Quantum free energy of scalar vibrations on a three-dimensional net with coordination 4, 5 and 7 at T = 1/4

The infinite net has sites A, B and C in each cell (r₁,r₂,r₃). The bonds are A–B, A–B(−1,0,0), A–B(0,−1,0), A–C(0,0,−1), B–B(0,0,1), B–C, B–C(0,1,0), C–C(0,0,1) and their translates, where a bare letter means cell 0. Each site has one displacement u, with mass 1 on A, C and 4 on B. Bonds have energy ½κ(u − u′)², with κ = 1 on every bond. With ħ and Boltzmann's constant 1, bound W, the excess of the quantum over the classical free energy per mode.

Bounds are rounded outwards (lower ones down, upper ones up), and the gaps between them come from the printed numbers.

W is the mean of g = T ln(sinh y/y), y = 2√x, over the eigenvalues x = ω² of D, the matrix of force constants with each row divided by the mass of its site. As a sum of T ln(1 + x/ν²) over Matsubara frequencies ν, g(x) has derivatives of alternating sign. The absolute entries of D map the site weights (2, 1, 4) to (15, 23/4, 32), at most 8 times as much, so x ≤ 8.

Site A has three springs to mass 4 and one spring to mass 1, so Dᵢᵢ = 4 and (D²)ᵢᵢ = 4² + 3×1/4 + 1 = 71/4.
Site B has two springs to mass 4 and five springs to mass 1, so Dᵢᵢ = 7/4 and (D²)ᵢᵢ = (7/4)² + 2×1/16 + 5×1/4 = 71/16.
Site C has two springs to mass 4 and three springs to mass 1, so Dᵢᵢ = 5 and (D²)ᵢᵢ = 5² + 2×1/4 + 3×1 = 57/2.

For k = 0, 1, …, the moments mₖ = ⟨xᵏ⟩ begin 1, 43/12, 811/48, 17605/192, 415939/768, 10398713/3072. The means of (8 − x)xᵏ begin 53/12, 565/48, 8347/192, 147421/768, 970445/1024, 20775705/4096.

A Gauss, Radau or Lobatto rule replaces the spectrum by a few weighted nodes with the same moments up to order K, fixing none, one or both ends of x's range as nodes. The others are the roots of a polynomial that is orthogonal under the weight which vanishes at those ends. The rule integrates a Hermite interpolant of g, whose remainder has one sign, so rules with a node at 0 give lower bounds and the others upper bounds.
K = 1: Lobatto gives (53/96) g(0) + (43/96) g(8), so W ≥ 0.361.
   Gauss gives g(43/12), so W ≤ 0.441.
K = 2: Radau gives (584/2433) g(0) + 0.7600 g(811/172), so W ≥ 0.414.
   Radau gives 0.8279 g(565/212) + (584/3393) g(8) ≈ 0.2871 + 0.1390, so W ≤ 0.427.
K = 3: Lobatto gives 0.1537 g(0) + 0.74003 g(3.6934) + 0.10627 g(8) ≈ 0 + 0.3337 + 0.0858, so W ≥ 0.4195.
   Gauss, from the roots of 4672x² − 35884x + 49647, gives 0.5633 g(1.810) + 0.4367 g(5.870) ≈ 0.1413 + 0.2811, so W ≤ 0.4224.
K = 4: Radau, from the roots of 66196x² − 601287x + 1141271, gives 0.09209 g(0) + 0.60072 g(2.7015) + 0.30719 g(6.3819) ≈ 0 + 0.21065 + 0.21038, so W ≥ 0.42103.
   Radau, from the roots of 246332x² − 1548629x + 1702557, gives 0.428784 g(1.42024) + 0.509137 g(4.86651) + 0.06208 g(8) ≈ 0.087175 + 0.284404 + 0.050142, so W ≤ 0.42173.

Gaps are relative to the last row's midpoint, W ≈ 0.421, and K = 9 is skipped.
K | W ≥ | W ≤ | gap/W
5 | 0.42132 | 0.42153 | 0.050%
6 | 0.421446 | 0.421491 | 0.011%
7 | 0.421462 | 0.421476 | 0.0033%
8 | 0.4214688 | 0.4214727 | 0.00093%
10 | 0.42147059 | 0.42147093 | 8.1×10⁻⁵%
These rules and 16 exact moments took 0.1 s. The Wigner–Kirkwood series begins 43/72 − 811/2160 + 503/972 − 415939/453600 ≈ −0.1777, with growing terms from the second on. Over a range of T, K = 8 gives:
T | W ≥ | W ≤
1 | 0.143894 | 0.143895
1/2 | 0.263040 | 0.263041
1/4 | 0.421468 | 0.421473
1/8 | 0.57580 | 0.57596
1/16 | 0.69504 | 0.69576

Doubling the mass of every C changes the moments to 1, 11/4, 463/48, 2459/64, 125843/768, …, and K = 10 then gives 0.34348040 ≤ W′ ≤ 0.34348046. The reduced isotopic partition-function ratio r per C has ln r = 3(W − W′)/T, so 0.9358815 ≤ ln r ≤ 0.9358864, where Bigeleisen and Mayer's first-order formula gives 1.67.